Band minimum with Raman-type spin–orbit coupling, in a rectangular lattice with plane group p2mm

A spin-½ particle in the infinite plane has H = p² + 0.6 p₁σy + 0.2 σz + V, where p₁ and p₂ are the components of −i∇ along ∇x and across it (on the side of ∇y), and

V = −0.6 C₁ + 0.5 C₂
C₁ = cos y
C₂ = cos x cos 2y

The coordinates are the phases bᵢ·r of the cell's reciprocal basis, so ∇² = ∂x² + 0.5∂y², with energies in units of ħ²b₁²/2m. Reciprocal vectors G = (h, j) have integer entries, and |G|² = h² + 0.5j². Bound its least energy E₁ over all Bloch vectors.

Bounds are rounded outwards (lower ones down, upper ones up), and squared distances are rounded up. Percentages come from the printed numbers.

Term by term, V ≥ v = −(0.6×1 + 0.5×1) = −1.1. First bound E₀, the least energy of p² + V, whose eigenfunction is positive and so fully symmetric.

function | t = p² | mean square
f₁ = 1 | 0 | 1
f₂ = cos y | 0.5 | 1/2
f₃ = cos x cos y | 1.5 | 1/4
f₄ = cos 2y | 2 | 1/2
f₅ = cos x cos 2y | 3 | 1/4
f₆ = cos x cos 3y | 5.5 | 1/4

C₁f₁ = f₂
C₂f₁ = f₅
Vf₁ = −0.6 f₂ + 0.5 f₅
C₁f₂ = (1/2) f₁ + (1/2) f₄
C₂f₂ = (1/2) f₃ + (1/2) f₆
Vf₂ = −0.3 f₁ + 0.25 f₃ − 0.3 f₄ + 0.25 f₆

Orthogonal to f₁ and f₂, p² + V ≥ t + v ≥ 1 − 1.1 = −0.1. So E = −0.298 is a lower bound if the Schur complement of p² + V − E on f₁ and f₂ is nonnegative. Each other function lowers that by at most the product of its couplings over t + v − E, which leaves [[a, b], [b, c]], with
a = 0.298 − 0.0625/2.198 ≥ 0.2695
c = 0.399 − 0.015625/0.698 − 0.045/1.198 − 0.015625/4.698 ≥ 0.3357
b = −0.3
As a > 0 and ac ≥ b², E₀ ≥ −0.298. From above, f₁ + u f₂ has energy (−0.6 u + 0.25 u²)/(1 + 0.5 u²), and u = 0.81 gives E₀ ≤ −0.242. More functions give −0.2778 ≤ E₀ ≤ −0.2777.

Without V the least energy is min [p² − √(0.36 p² + 0.04)] = −0.2, so E₁ ≥ −1.300. Multiplying the minimizing spinor plane wave by that eigenfunction gives E₁ ≤ E₀ − 0.2 ≤ −0.477. Completing squares, H = (p₁ + 0.3σy)² + p₂² − 0.09 + 0.2σz + V. A gauge field, even a matrix one, can't bring the kinetic energy below that of the spinor's modulus, so this diamagnetic inequality gives E₁ ≥ E₀ − 0.09 − 0.2 ≥ −0.568. Or give a share s of p² to the spin terms and the rest to V, and add the two parts' least energies. These rows include the best of s = 0.1, 0.2, …, 0.9:

s | spin part ≥ | lattice part ≥ | E₁ ≥
0.2 | −0.473 | −0.317 | −0.790
0.4 | −0.270 | −0.369 | −0.639
0.6 | −0.217 | −0.447 | −0.664

V's symmetries, with the spin turned to match and time reversed for each reflection, leave 1/4 of the zone, a quadrilateral with corners Γ = (0, 0), Y = (0, 1/2), X = (1/2, 0) and S = (1/2, 1/2). Keep 86 spinor waves, and use H ≥ p² − 0.6 |p| − 1.3 on the rest, with |p| ≥ |G| − max |k|, in a Schur complement at energy 0.4, to get a lower matrix. Cut the domain into cells, and let μ be the lower matrix's least eigenvalue at k, which is at most the lowest band there. For any point c, μ − |k − c|² is concave in k, so its least value at the corners bounds the whole cell. With rounded entries, eight triangles give E₁ ≥ −0.499:

corners | μ there | c | squared distance to c | least difference
Γ, (0, 1/4), (1/8, 1/8) | −0.481, −0.476, −0.478 | (0.03, 0.1) | 0.006, 0.013, 0.010 | −0.489
Γ, (1/4, 0), (1/4, 1/4) | −0.481, −0.469, −0.465 | (0.1, 0.1) | 0.015, 0.028, 0.034 | −0.499
(0, 1/4), Y, (1/4, 1/4) | −0.476, −0.472, −0.465 | (0.1, 0.36) | 0.017, 0.020, 0.029 | −0.494
(1/8, 1/8), (0, 1/4), (1/4, 1/4) | −0.478, −0.476, −0.465 | (0.1, 0.25) | 0.009, 0.010, 0.023 | −0.488
(1/4, 0), X, (1/4, 1/4) | −0.469, −0.419, −0.465 | (0.28, 0.11) | 0.007, 0.055, 0.011 | −0.476
(1/4, 1/4), Y, (1/4, 1/2) | −0.465, −0.472, −0.460 | (0.12, 0.38) | 0.026, 0.022, 0.025 | −0.494
(1/4, 1/4), (1/4, 1/2), S | −0.465, −0.460, −0.411 | (0.28, 0.36) | 0.007, 0.011, 0.059 | −0.472
(1/4, 1/4), X, S | −0.465, −0.419, −0.411 | (0.34, 0.23) | 0.009, 0.053, 0.063 | −0.474

Ritz's value at Γ gives E₁ ≤ −0.480631. The slack is the distance to the best upper bound, as a share of E₀ − E₁ ≈ 0.203. Now bisect the worst cell repeatedly, each half keeping its parent's bound if that is better. Here the corner values and distances aren't rounded.

method | E₁ ≥ | slack | time
diamagnetic | −0.568 | 43% | –
sharing, s = 0.4 | −0.639 | 78% | –
two triangles | −0.544 | 31% | 18 ms
eight triangles | −0.497 | 8.1% | 0.1 s
30 triangles | −0.48109 | 0.23% | 0.4 s
120 triangles | −0.480660 | 0.014% | 1.7 s

So −0.480660 ≤ E₁ ≤ −0.480631. The spin terms gain between 1.01 and 1.02 times what they do without V. At other couplings:

spin–orbit terms times | E₀ − E₁ | without V | a near-best k
0.5 | [0.200, 0.201] | 0.200 | (0, 0)
1 | [0.202, 0.203] | 0.200 | (0, 0)
1.5 | [0.264, 0.265] | 0.252 | (0.50, 0)